Which operators carry a lower bound: 10 electrons in 7 orbitals of NiHF with its Ni–F bond stretched to 2.35 Å

NiHF, bent to 120°, with its Ni–F bond stretched from 1.74 to 2.35 Å. It lies in the xy plane. Bond lengths in Å: Ni–H 1.52. We keep 10 electrons in 7 localized ROHF/def2-SVP orbitals of the triplet, and freeze the other 28. Filled in the mean field: 1 = dyz(Ni), 2 = σ(Ni–H), 3 = p(F), 4 = p′(F). Half filled: 5 = dz²(Ni), 6 = d(Ni). Empty: 7 = σ*(Ni–H).

Let a_p and b_p remove an up and a down electron from orbital p, and E_pq = a_p†a_q + b_p†b_q. Then H = Σ h_pq E_pq + ½ Σ (pq|rs) (E_pq E_rs − δ_qr E_ps) is defined by these rounded integrals, with h_pq = h_qp and (pq|rs) = (qp|rs) = (rs|pq). Any others are set to zero. That can drop small repulsion integrals. With that and the rounding, this H is only a model of the active space. Energies are in millihartree.
h11 = −5388, h22 = −3243, h33 = −3959, h44 = −3955, h55 = −5352, h66 = −5196, h77 = −2867, h23 = −5, h24 = −23, h25 = 149, h26 = −463, h27 = −109, h34 = −16, h35 = 33, h36 = 55, h37 = 34, h45 = 67, h46 = 61, h47 = 153, h56 = −43, h57 = 133, h67 = −154
(11|11) = 1029, (11|22) = 387, (11|33) = 229, (11|44) = 250, (11|55) = 980, (11|66) = 928, (11|77) = 359, (22|22) = 522, (22|33) = 169, (22|44) = 175, (22|55) = 382, (22|66) = 394, (22|77) = 336, (33|33) = 852, (33|44) = 727, (33|55) = 227, (33|66) = 229, (33|77) = 245, (44|44) = 764, (44|55) = 248, (44|66) = 249, (44|77) = 255, (55|55) = 1034, (55|66) = 920, (55|77) = 358, (66|66) = 985, (66|77) = 357, (77|77) = 302
(12|12) = 5, (15|15) = 26, (16|16) = 39, (17|17) = 5, (25|25) = 5, (26|26) = 24, (27|27) = 74, (34|34) = 40, (36|36) = 3, (37|37) = 7, (46|46) = 3, (47|47) = 35, (56|56) = 44, (57|57) = 7, (67|67) = 11
(11|24) = 6, (11|25) = −33, (11|26) = 102, (11|27) = 40, (11|34) = 11, (11|35) = −13, (11|36) = −28, (11|37) = 9, (11|45) = −25, (11|46) = −27, (11|47) = 36, (11|56) = 10, (11|57) = −32, (11|67) = 51, (22|24) = −11, (22|25) = −5, (22|26) = 3, (22|27) = −107, (22|34) = 5, (22|35) = −3, (22|36) = −9, (22|37) = 9, (22|45) = −7, (22|46) = −8, (22|47) = 23, (22|56) = −4, (22|57) = −7, (22|67) = 20, (33|23) = −4, (33|25) = −3, (33|26) = 10, (33|27) = 17, (33|34) = −19, (33|35) = 9, (33|36) = 30, (33|37) = −33, (33|45) = 15, (33|46) = 21, (33|47) = −111, (33|56) = 5, (33|57) = −8, (33|67) = −8, (44|25) = −3, (44|26) = 13, (44|27) = 19, (44|34) = −16, (44|35) = 7, (44|36) = 23, (44|37) = −25, (44|45) = 15, (44|46) = 22, (44|47) = −114, (44|56) = 5, (44|57) = −9, (44|67) = −6, (55|24) = 7, (55|25) = −34, (55|26) = 101, (55|27) = 42, (55|34) = 11, (55|35) = −13, (55|36) = −28, (55|37) = 9, (55|45) = −26, (55|46) = −26, (55|47) = 35, (55|56) = 10, (55|57) = −34, (55|67) = 50, (66|24) = 5, (66|25) = −32, (66|26) = 113, (66|27) = 36, (66|34) = 10, (66|35) = −12, (66|36) = −30, (66|37) = 8, (66|45) = −23, (66|46) = −28, (66|47) = 34, (66|56) = 9, (66|57) = −29, (66|67) = 57, (77|25) = −4, (77|26) = 11, (77|27) = −31, (77|34) = 4, (77|36) = −5, (77|45) = −4, (77|46) = −3, (77|47) = 10, (77|57) = −5, (77|67) = 12
(12|16) = 5, (12|17) = 3, (16|17) = 3, (24|27) = 8, (25|26) = −6, (25|27) = −3, (25|56) = 6, (25|57) = 5, (25|67) = −3, (26|27) = 15, (26|36) = −4, (26|45) = −3, (26|46) = −3, (26|47) = 3, (26|57) = −5, (26|67) = 11, (27|67) = −6, (34|37) = −7, (34|47) = 3, (35|47) = −3, (36|37) = −3, (36|46) = 3, (36|47) = −8, (37|47) = 8, (45|47) = −5, (46|47) = −7, (47|67) = 5, (56|57) = 3, (57|67) = −3

E₀ is the lowest energy of this finite-basis H for 10 electrons with total spin 1. ⟨H⟩ is linear in the moments γ_pq = ⟨E_pq⟩ and Γ(pq|rs) = ⟨E_pq E_rs⟩ − δ_qr γ_ps, the spin-free one- and two-electron reduced density matrices (RDMs). As H is real, we can take the state to be real, with γ_pq = γ_qp and Γ(pq|rs) = Γ(rs|pq) = Γ(qp|sr). Minimizing ⟨H⟩ over all values of the moments that meet a chosen set of necessary conditions is a semidefinite program, and gives a lower bound (the variational 2-RDM method, or bootstrap).

Our operators are the excitations E_pq, the triplet excitations M_pq = √6 b_p†a_q, the singlet pairs S_pq = b_q a_p + b_p a_q, the triplet pairs T_pq = √6 a_q a_p, the hole pairs S† and T†, and c_p = √2 a_p and c†. The square roots only clear fractions. Averaging a state over all directions of its spin leaves γ and Γ unchanged, so we always do so, for trial states too. Then γ and Γ determine the averages of our operators' products. Normal ordering gives
⟨M_pq†M_rs⟩ = 3δ_pr γ_qs − Γ(qp|rs) − 2Γ(qs|rp)
⟨S_pq†S_rs⟩ = Γ(pr|qs) + Γ(ps|qr)
⟨T_pq†T_rs⟩ = Γ(pr|qs) − Γ(ps|qr)
For holes, add 2δ_pq w_rs + 2δ_rs w_pq − δ_ps w_rq − δ_rq w_ps to each Γ(pq|rs), where w = δ − γ.

The N-representability conditions that we impose are:
- Sum rules, two for the number of electrons and one for the total spin: R = Σ γ_pp − 10, R_pq = Σ_r Γ(pq|rr) − 9γ_pq and V = Σ Γ(pq|qp) + 34 are zero.
- Box bounds: 0 ≤ γ_pp ≤ 2, 0 ≤ Γ(pp|qq) ≤ 4, and any other γ is within ±1 and Γ within ±2.
- ⟨A†A⟩ ≥ 0 for each single operator A above.
- The square O†O has ⟨O†O⟩ ≥ 0 for every real combination O of the operators in a chosen basis, so that their moment matrix ⟨A†B⟩ is positive semidefinite. It has a block for each type of operator, and the constant 1 counts as type E. Complete blocks give the P (S, T), Q (S†, T†) and G (E, M) conditions.

This H is small enough to diagonalize, so we do that first. To make a trial state, we take the main kets of the exact lowest state, and optimize and round their amplitudes. This trial state, which we don't normalize, gives an upper bound. In its kets, pq creates the singlet pair a_p†b_q† + a_q†b_p†, pp creates a_p†b_p†, and a lone p creates a_p†.
ψ = 200|11 22 33 44 5 6⟩ − 18|11 33 44 77 5 6⟩ − 8|11 26 33 44 5 7⟩ − 6|11 22 33 77 5 6⟩ + 4|11 33 44 57 2 6⟩ − 3|11 22 33 44 5 7⟩ + 3|11 33 44 66 2 5⟩ + 3|11 33 44 66 5 7⟩ + 3|11 33 44 77 2 5⟩ + 2|11 33 44 66 2 7⟩ − |11 22 33 66 5 7⟩ + |11 22 34 77 5 6⟩ + |11 22 47 66 3 5⟩
Its energy is U ≈ −24772.350, and its correlation energy, counted from its first ket, is 9.4. The orbitals hold 2.00, 1.98, 2.00, 2.00, 1.00, 1.00 and 0.02 electrons. By the gap we mean U minus the lower bound, and by a gain or loss a rise or fall of the lower bound. We also use E₀ to judge our progress and decide when to stop.

We start with all 211 operators in the basis. The bound is then −24774.623, and the gap is 2.273. Adding the T1 and T2 conditions as well, ⟨O†O + OO†⟩ ≥ 0 for every cubic O, would leave 0.403. The question is which of our operators the bound needs, if we let the gap grow to a limit of about 14. Choices are made before rounding, and ties or very near ties are broken arbitrarily. Gains, losses and computed bounds follow from the rounded gaps, so a very small gain or loss shows as zero. Moments, matrix entries, weights and other diagnostics are each rounded from unrounded values, so they can disagree in the last digits, or show as zero when small. Numbers are computed in floating point unless they are called proved. Proved bounds are rounded outwards, and the windows between them come from the printed numbers. By the minimizer we mean the optimal moments, taken near their analytic centre if they aren't unique.

Leaving aside the smallest blocks:
block | operators | gap without it | gap with no other block
E | 50 | 290.1 | 69.8
M | 49 | 4.04 | 1950
S | 28 | 2.669 | 6134
S† | 28 | 34.2 | 4342
T | 21 | 2.273 | 10070
T† | 21 | 3.31 | 9126

The dual solution is a certificate: it writes ⟨H⟩ as the bound plus nonnegative terms, such as weighted squares. A term's slack is its value in ψ, so the slacks add up to the gap and show where the bound, or ψ, falls short. In a tight certificate, an operator's square can therefore have a large weight only if the operator nearly annihilates ψ. A certificate's split into squares isn't unique, so squares that we quote in different places can come from different splits.

These are some of the certificate's main squares:
weight | operator | slack
206 | S44† − 0.3 S47† + 0.1 S46† + 0.04 S45† + … | 0.08
91 | S27† − 0.59 S22† + 0.22 S26† + 0.13 S24† + … | 0.01
90 | M27 + 0.15 M26 − 0.1 M72 + 0.06 M42 + … | 0.37
54 | S27 − 0.22 S77 − 0.16 S67 − 0.07 S66 + … | 0.14
20 | E36 − 0.81 E47 − 0.48 E67 − 0.52 + … | 0.09
10 | E27 − 0.5 E34 + 0.49 E42 + 0.39 E37 + … | 0.02
3.9 | S77 + 0.34 S66 − 0.25 S56 + 0.19 S55 + … | 0.03
Since S44† puts an electron into the nearly full p′(F), it nearly annihilates ψ, and its square averages to only 0.0036 there.
Since S27† puts an electron into the nearly full σ(Ni–H), it nearly annihilates ψ, and its square averages to only 0.0008 there.
To see why M27 and M72 go together, note that M27|11 33 44 77 5 6⟩ = −M72|11 22 33 44 5 6⟩. These kets have amplitudes −18 and 200 in ψ, so they cancel in M27 − 0.09 M72. Its square averages to 0.0091 in ψ, against 0.057 for M27 alone.

Losses from leaving out sum rules instead: the R_pp → 0.329; the other R_pq → 0.000; the spin rules → 0.103; all but R → 0.652.

We first remove the whole of blocks T, c and c†, which leaves a gap of 2.273. We then try removing each operator in turn, and drop E11, E13, E14, E15, E23, E31, E32, E34, E41, E43, E51, E53, M11, M12, M13, M14, M15, M16, M17, M21, M23, M31, M32, M33, M34, M35, M36, M41, M43, M51, M53, M54, M61, M63, M71, M74, S12, S13, S14, S15, S16, S17, S23, S24, S33, S35, S36, S37, S45, S47, S13†, S14†, S17†, T12†, T13†, T14†, T17† and T25†, which add little. That leaves a gap of 2.341. From here we remove one operator at a time. Removing an operator is like adding an infinite ε to its diagonal entry in the moment matrix. As ε grows, the bound falls at the rate Z, the operator's diagonal entry in the certificate's Gram matrix. But Z shrinks as other operators take over, at first over the range r = −Z/(dZ/dε). So Zr is a rough guide to the loss. It is usually too low, and far too low if the others can't take over fully. One extra solve gives Z and r for every operator, from the interior-point solver's Hessian on the central path at a barrier weight of gap/200. The first time, we try every removal by solving again. After that we try the four with the least Zr, five at random, and those that lost least when last tried. We take the one that loses least, and the tables show it with a random sample of the others that we tried.

Next we remove these, with the gap after each: S57 → 2.344; E61 → 2.348; S34 → 2.353; M24 → 2.359; E63 → 2.367; E21 → 2.374; M64 → 2.382; E73 → 2.390; M75 → 2.398; M22 → 2.408; M25 → 2.419; S25 → 2.435; T27† → 2.451; M47 → 2.460; S26 → 2.478; S67 → 2.495; S11 → 2.506; T26† → 2.527; S44 → 2.548; S46 → 2.568; T56† → 2.590; M73 → 2.618; M45 → 2.644; E71 → 2.675; S27 → 2.711.

With 93 operators left, the gap is 2.711. We try 11 removals, and show 7.
operator | Z | r | Zr | loss
E16 | 2.7 | 0.010 | 0.027 | 12.20
E42 | 6.7 | 0.0053 | 0.036 | 0.046
E52 | 0.11 | 0.49 | 0.054 | 0.044
E57 | 23 | 0.052 | 1.2 | 1.61
E64 | 0.048 | 0.67 | 0.032 | 0.041
S56 | 0.41 | 0.052 | 0.021 | 0.034
S15† | 31 | 0.00089 | 0.028 | 0.049
We remove S56, which takes a singlet pair from dz²(Ni) and d(Ni).
The new minimizer has Γ(57|67) = 0.020 (0.000 in ψ; coefficient −6 in ⟨H⟩, counting every term with this moment), Γ(22|22) = 1.96, Γ(25|26) = 0.00, Γ(27|27) = −0.20, Γ(55|66) = 1.015, Γ(56|65) = −0.999 and Γ(77|77) = 0.028. For O = S56 − S77 − 0.1 S22,
⟨O†O⟩ = [Γ(55|66) + Γ(56|65)] + 2Γ(77|77) + 0.02Γ(22|22) − 4Γ(57|67) − 0.4Γ(25|26) + 0.4Γ(27|27) = 0.016 + 0.056 + 0.039 − 0.080 + 0.000 − 0.080 = −0.049, against 0.0060 in ψ.

Next we remove these, with the gap after each: M44 → 2.781; E52 → 2.819.

With 90 operators left, the gap is 2.819. We try 11 removals, and show 7.
operator | Z | r | Zr | loss
E16 | 2.9 | 0.011 | 0.032 | 12.22
E76 | 0.20 | 0.43 | 0.086 | 0.20
M37 | 2.5 | 0.013 | 0.033 | 18.04
M66 | 0.16 | 2.0 | 0.32 | 0.76
M76 | 0.062 | 2.7 | 0.17 | 0.18
S15† | 31 | 0.00092 | 0.029 | 0.046
S77† | 1.1 | 2.3 | 2.5 | 31.5
We remove S15†, which puts a singlet pair into dyz(Ni) and dz²(Ni).
The new minimizer has Γ(15|61) = 0.011 (0.000 in ψ; coefficient 0 in ⟨H⟩) and γ55 = 1.012 (1.000 in ψ). For A = S15† and B = S16†,
⟨A†A⟩ = 2 − γ11 − γ55 + Γ(11|55) + Γ(15|51) = 0
⟨A†B⟩ = −γ56 + Γ(11|56) + Γ(15|61) = 0.011, ⟨B†B⟩ = 2 − γ11 − γ66 + Γ(11|66) + Γ(16|61) = 0
So O = A − B has ⟨O†O⟩ = −0.022, against 0 in ψ.

Next we remove these, with the gap after each: T15† → 2.865; T16† → 2.865; M67 → 2.902; M57 → 2.923; T45† → 2.958.

With 84 operators left, the gap is 2.958. We try 14 removals, and show 8.
operator | Z | r | Zr | loss
E24 | 1.3 | 0.031 | 0.040 | 0.037
E26 | 28 | 0.10 | 2.8 | 32.7
E35 | 18 | 0.013 | 0.23 | 92.3
E56 | 9.5 | 0.014 | 0.13 | 0.78
E64 | 0.061 | 0.69 | 0.042 | 0.05
M37 | 2.4 | 0.015 | 0.036 | 18.04
S12† | 12 | 0.0029 | 0.035 | 0.12
S25† | 16 | 0.029 | 0.46 | 0.18
We remove E24, which moves an electron from p′(F) to σ(Ni–H).

Next we remove E64, which leaves a gap of 3.04.

With 82 operators left, the gap is 3.04. We try 12 removals, and show 7.
operator | Z | r | Zr | loss
E37 | 7.1 | 0.0052 | 0.037 | 9.05
E54 | 0.079 | 0.78 | 0.062 | 0.08
M46 | 2.6 | 0.017 | 0.044 | 0.06
M52 | 0.013 | 2.9 | 0.038 | 0.09
S12† | 12 | 0.0030 | 0.036 | 0.12
S16† | 29 | 0.0013 | 0.038 | 0.12
T67† | 0.048 | 7.8 | 0.37 | 1.28
We remove M46, which moves an electron from d(Ni) to p′(F) and flips its spin.
The new minimizer has Γ(26|44) = 0.07 (0.03 in ψ; coefficient 26 in ⟨H⟩). For A = M46, B = M42, C = M77 and D = M26,
⟨A†A⟩ = 3γ66 − 2Γ(44|66) − Γ(46|64) = 0.0054
⟨A†B⟩ = 3γ26 − Γ(24|46) − 2Γ(26|44) = −0.0042, ⟨B†B⟩ = 3γ22 − 2Γ(22|44) − Γ(24|42) = 0.0102
⟨A†C⟩ = −Γ(46|77) − 2Γ(47|76) = 0.0011, ⟨B†C⟩ = −Γ(24|77) − 2Γ(27|74) = −0.0044, ⟨C†C⟩ = 3γ77 − 3Γ(77|77) = 0.007
⟨A†D⟩ = −2Γ(24|66) − Γ(26|64) = −0.0134, ⟨B†D⟩ = −3Γ(24|26) = −0.0093, ⟨C†D⟩ = −Γ(26|77) − 2Γ(27|76) = −0.005, ⟨D†D⟩ = 3γ66 − 2Γ(22|66) − Γ(26|62) = 0.065
So O = A + 0.8B + 0.4C + 0.3D has ⟨O†O⟩ = −0.0035, against 0.011 in ψ.

With 81 operators left, the gap is 3.10. We try 12 removals, and show 8.
operator | Z | r | Zr | loss
E16 | 3.5 | 0.010 | 0.035 | 12.22
E17 | 17 | 0.0087 | 0.15 | 24.14
E42 | 8.3 | 0.0080 | 0.066 | 0.09
E54 | 0.088 | 0.77 | 0.068 | 0.10
M37 | 2.5 | 0.015 | 0.038 | 18.04
S22 | 0.041 | 1.2 | 0.049 | 0.08
S12† | 12 | 0.0032 | 0.038 | 0.11
T35† | 7.5 | 0.0071 | 0.053 | 0.07
We remove T35†, which puts a triplet pair into p(F) and dz²(Ni).
The new minimizer has γ55 = 1.017 (1.000 in ψ) and Γ(33|45) = −0.012 (0.000 in ψ; coefficient 30 in ⟨H⟩). For A = T34† and B = T35†,
⟨A†A⟩ = 6 − 3γ33 − 3γ44 + Γ(33|44) − Γ(34|43) = 0.000
⟨A†B⟩ = −3γ45 + Γ(33|45) − Γ(34|53) = −0.0042, ⟨B†B⟩ = 6 − 3γ33 − 3γ55 + Γ(33|55) − Γ(35|53) = 0
So O = A + B has ⟨O†O⟩ = −0.0084, against 0.00025 in ψ.

Next we remove S35†, which leaves a gap of 3.21.

With 79 operators left, the gap is 3.21. We try 11 removals, and show 7.
operator | Z | r | Zr | loss
E27 | 52 | 0.015 | 0.78 | 16.72
E42 | 11 | 0.0082 | 0.090 | 0.08
E65 | 1.3 | 0.056 | 0.073 | 0.25
M52 | 0.012 | 2.9 | 0.035 | 0.07
S22 | 0.041 | 1.2 | 0.049 | 0.07
S12† | 12 | 0.0030 | 0.036 | 0.11
S16† | 29 | 0.0013 | 0.038 | 0.11
We remove S22, which takes a singlet pair from σ(Ni–H).
The new minimizer has Γ(57|57) = −0.021 (0.000 in ψ; coefficient 7 in ⟨H⟩), Γ(67|67) = −0.016 (0.000 in ψ; coefficient 11 in ⟨H⟩), Γ(22|22) = 1.96, Γ(25|25) = 0.00, Γ(26|26) = 0.00, Γ(27|27) = −0.200, Γ(55|55) = 0.035, Γ(56|56) = 0.000, Γ(66|66) = 0.014 and Γ(77|77) = 0.029. For O = S77 + 0.6 S66 + 0.5 S55 + 0.1 S22,
⟨O†O⟩ = 2Γ(77|77) + 0.72Γ(66|66) + 0.5Γ(55|55) + 0.02Γ(22|22) + 2.4Γ(67|67) + 2Γ(57|57) + 0.4Γ(27|27) + 1.2Γ(56|56) + 0.24Γ(26|26) + 0.2Γ(25|25) = 0.125 (diagonal) − 0.160 (cross terms) = −0.035, against 0.0069 in ψ.

With 78 operators left, the gap is 3.28. We try 11 removals, and show 7.
operator | Z | r | Zr | loss
E16 | 3.0 | 0.011 | 0.033 | 12.22
E42 | 11 | 0.0083 | 0.091 | 0.09
M52 | 0.012 | 2.9 | 0.035 | 0.08
S55 | 0.19 | 0.15 | 0.029 | 0.05
S12† | 12 | 0.0031 | 0.037 | 0.11
S56† | 43 | 0.011 | 0.47 | 1.54
T46† | 8.0 | 0.019 | 0.15 | 0.40
We remove S55, which takes a singlet pair from dz²(Ni).
The new minimizer has Γ(57|57) = −0.040 (0.00 in ψ; coefficient 7 in ⟨H⟩), Γ(67|67) = −0.020 (0.000 in ψ; coefficient 11 in ⟨H⟩), Γ(55|55) = 0.034, Γ(56|56) = 0.000, Γ(66|66) = 0.014 and Γ(77|77) = 0.029. For O = S77 + 0.8 S55 + 0.7 S66,
⟨O†O⟩ = 2Γ(77|77) + 1.28Γ(55|55) + 0.98Γ(66|66) + 3.2Γ(57|57) + 2.8Γ(67|67) + 2.24Γ(56|56) = 0.058 + 0.044 + 0.014 − 0.128 − 0.056 + 0.000 = −0.068, against 0.039 in ψ.

With 77 operators left, the gap is 3.33. We try 11 removals, and show 8.
operator | Z | r | Zr | loss
E16 | 3.0 | 0.011 | 0.033 | 12.21
E22 | 256 | 0.066 | 17 | 461
E42 | 11 | 0.0084 | 0.092 | 0.09
E44 | 238 | 0.042 | 10 | 516
E54 | 0.064 | 0.76 | 0.049 | 0.07
M52 | 0.012 | 2.9 | 0.035 | 0.08
S12† | 12 | 0.0031 | 0.037 | 0.09
S16† | 29 | 0.0013 | 0.038 | 0.09
We remove E54, which moves an electron from p′(F) to dz²(Ni).

Next we remove these, with the gap after each: S77 → 3.45; S66 → 3.45; M52 → 3.52; S12† → 3.61; S16† → 3.61; M26 → 3.72; S25† → 3.86; M76 → 4.07.

With 68 operators left, the gap is 4.07. We try 12 removals, and show 6.
operator | Z | r | Zr | loss
E37 | 10 | 0.0072 | 0.072 | 14.49
M42 | 4.1 | 0.041 | 0.17 | 0.32
M62 | 0.13 | 2.2 | 0.29 | 0.68
M65 | 0.082 | 2.5 | 0.21 | 0.39
S45† | 3.6 | 0.013 | 0.047 | 0.29
T36† | 6.7 | 0.026 | 0.17 | 0.28
We remove T36†, which puts a triplet pair into p(F) and d(Ni).
The new minimizer has Γ(33|46) = −0.028 (0.000 in ψ; coefficient 42 in ⟨H⟩) and Γ(34|63) = 0.016 (0.000 in ψ; coefficient 0 in ⟨H⟩). For A = T34† and B = T36†,
⟨A†A⟩ = 6 − 3γ33 − 3γ44 + Γ(33|44) − Γ(34|43) = 0.001
⟨A†B⟩ = −3γ46 + Γ(33|46) − Γ(34|63) = −0.012, ⟨B†B⟩ = 6 − 3γ33 − 3γ66 + Γ(33|66) − Γ(36|63) = 0.002
So O = A + 0.9B has ⟨O†O⟩ = −0.019, against 0.0001 in ψ.

Next we remove these, with the gap after each: M42 → 4.64; M77 → 4.77; S45† → 5.02.

With 64 operators left, the gap is 5.02. We try 11 removals, and show 6.
operator | Z | r | Zr | loss
E45 | 36 | 0.072 | 2.6 | 370
M37 | 1.6 | 0.038 | 0.061 | 17.92
M65 | 0.076 | 2.3 | 0.17 | 0.36
S26† | 16 | 0.040 | 0.64 | 21.90
T46† | 5.9 | 0.034 | 0.20 | 0.69
T57† | 0.021 | 3.8 | 0.080 | 0.42
We remove M65, which moves an electron from dz²(Ni) to d(Ni) and flips its spin.
The new minimizer has Γ(26|57) = 0.10 (0.01 in ψ; coefficient −10 in ⟨H⟩) and Γ(27|27) = −0.22 (−0.18 in ψ; coefficient 74 in ⟨H⟩). For A = M27, B = M65, C = M72 and D = M66,
⟨A†A⟩ = 3γ77 − 2Γ(22|77) − Γ(27|72) = 0.1023
⟨A†B⟩ = −2Γ(26|57) − Γ(27|56) = −0.201, ⟨B†B⟩ = 3γ55 − 2Γ(55|66) − Γ(56|65) = 2.02
⟨A†C⟩ = −3Γ(27|27) = 0.672, ⟨B†C⟩ = −2Γ(25|67) − Γ(27|65) = −0.07, ⟨C†C⟩ = 3γ22 − 2Γ(22|77) − Γ(27|72) = 5.87
⟨A†D⟩ = −2Γ(26|67) − Γ(27|66) = 0.226, ⟨B†D⟩ = 3γ56 − 3Γ(56|66) = 0.00, ⟨C†D⟩ = −2Γ(26|67) − Γ(27|66) = 0.23, ⟨D†D⟩ = 3γ66 − 3Γ(66|66) = 2.97
So O = A + 0.1B − 0.1C − 0.07D has ⟨O†O⟩ = −0.0059, against 0.022 in ψ.

Next we remove these, with the gap after each: M56 → 5.64; T57† → 6.01; M55 → 6.48; M62 → 6.91; M66 → 7.22.

With 58 operators left, the gap is 7.22. We try 10 removals, and show 5.
operator | Z | r | Zr | loss
E72 | 1.6 | 0.75 | 1.2 | 2.16
E76 | 0.74 | 0.45 | 0.33 | 0.90
S27† | 59 | 0.023 | 1.4 | 34.9
T23† | 4.4 | 0.028 | 0.12 | 24.0
T46† | 3.9 | 0.035 | 0.14 | 0.32
We remove T46†, which puts a triplet pair into p′(F) and d(Ni).
The new minimizer has Γ(36|44) = −0.04 (0.00 in ψ; coefficient 46 in ⟨H⟩) and Γ(34|46) = 0.026 (0.000 in ψ; coefficient 0 in ⟨H⟩). For A = T34† and B = T46†,
⟨A†A⟩ = 6 − 3γ33 − 3γ44 + Γ(33|44) − Γ(34|43) = 0.001
⟨A†B⟩ = 3γ36 + Γ(34|46) − Γ(36|44) = 0.022, ⟨B†B⟩ = 6 − 3γ44 − 3γ66 + Γ(44|66) − Γ(46|64) = 0.011
So O = A − 0.8B has ⟨O†O⟩ = −0.027, against 0.0018 in ψ.

Next we remove these, with the gap after each: E76 → 8.43; M72 → 8.73; S56† → 10.13.

With 54 operators left, the gap is 10.13. We try 13 removals, and show 8.
operator | Z | r | Zr | loss
E17 | 19 | 0.0080 | 0.15 | 24.2
E66 | 18 | 0.050 | 0.90 | 49.2
E72 | 1.8 | 0.86 | 1.5 | 2.61
S23† | 22 | 0.0065 | 0.14 | 39.9
S36† | 6.1 | 0.045 | 0.27 | 4.54
S47† | 45 | 0.080 | 3.6 | 52.7
T23† | 4.7 | 0.029 | 0.14 | 24.1
T67† | 0.064 | 6.0 | 0.38 | 1.79
We remove T67†, which puts a triplet pair into d(Ni) and σ*(Ni–H). That makes E74 matter more: its loss rises from 12.37 to 42.4.
The new minimizer has Γ(37|46) = −0.24 (−0.01 in ψ; coefficient 0 in ⟨H⟩) and Γ(36|47) = 0.24 (0.01 in ψ; coefficient −16 in ⟨H⟩). For A = T34† and B = T67†,
⟨A†A⟩ = 6 − 3γ33 − 3γ44 + Γ(33|44) − Γ(34|43) = 0.00
⟨A†B⟩ = Γ(36|47) − Γ(37|46) = 0.49, ⟨B†B⟩ = 6 − 3γ66 − 3γ77 + Γ(66|77) − Γ(67|76) = 2.90
So O = A − 0.2B has ⟨O†O⟩ = −0.080, against 0.11 in ψ.

Every removal that we try now would take the gap past our limit, so we stop. A check of all the removals shows that the cheapest, of E72, would raise it to 14.60. We end with these 53 operators, for which the bound is −24784.27 and the gap is 11.92:
Block E: all but E11, E13, E14, E15, E21, E23, E24, E31, E32, E34, E41, E43, E51, E52, E53, E54, E61, E63, E64, E71, E73 and E76
Block M: M27, M37
Block S†: all but S12†, S13†, S14†, S15†, S16†, S17†, S25†, S35†, S45† and S56†
Block T†: T23†, T24†, T34†, T37†, T47†

Losses don't add. Two operators that can stand in for each other lose more together than the sum, and two that need each other lose less. We try a random 40 of the 909 pairs that share an orbital or a block. These are the three that lose most relative to the sum, the two that lose least, and three more at random:
A | B | without A | without B | without both
E12 | E16 | 31.1 | 31.5 | 43.3
E26 | S66† | 104.8 | 131.3 | 389
E27 | S77† | 49.5 | 65.4 | 276.2
E47 | T37† | 89.7 | 16.76 | 226.6
E75 | M37 | 31.1 | 17.38 | 48.5
M27 | T23† | 17.38 | 24.2 | 41.5
S11† | S26† | 193.9 | 36.6 | 210.5
S22† | S55† | 40.1 | 63.5 | 94.1

The sum-of-squares certificate for the conditions that we chose, rounded to rational numbers and verified in exact arithmetic, proves E₀ ≥ −24784.28. These are some of its main squares:
weight | operator | slack
168 | S44† − 0.33 S47† + 0.06 S46† + 0.04 S77† + … | 0.2
104 | S22† − 0.39 S27† + 0.14 S77† − 0.09 S26† + … | 1.3
58 | E36 + 0.42 E44 − 0.4 E67 − 0.78 + … | 1.7
54 | E27 − 0.83 E22 − 0.72 E77 + 2.5 + … | 0.4
50 | E57 + 0.56 E25 + 0.18 E22 − 0.4 + … | 1.0
48 | E45 − 0.26 E77 − 0.18 E22 + 0.15 + … | 0.3
Note that S44†|11 22 33 77 5 6⟩ = S77†|11 22 33 44 5 6⟩. These kets have amplitudes −6 and 200 in ψ, so they cancel in S44† + 0.03 S77†. Its square averages to 0.00010 in ψ, against 0.0036 for S44† alone.

With the trial state, we have proved −24784.28 ≤ E₀ ≤ −24772.35, a window of 11.93, or 1.3 times ψ's correlation energy. Our earlier diagonalization gave E₀ ≈ −24772.65, so the lower bound is off by 11.63 and the upper by 0.30.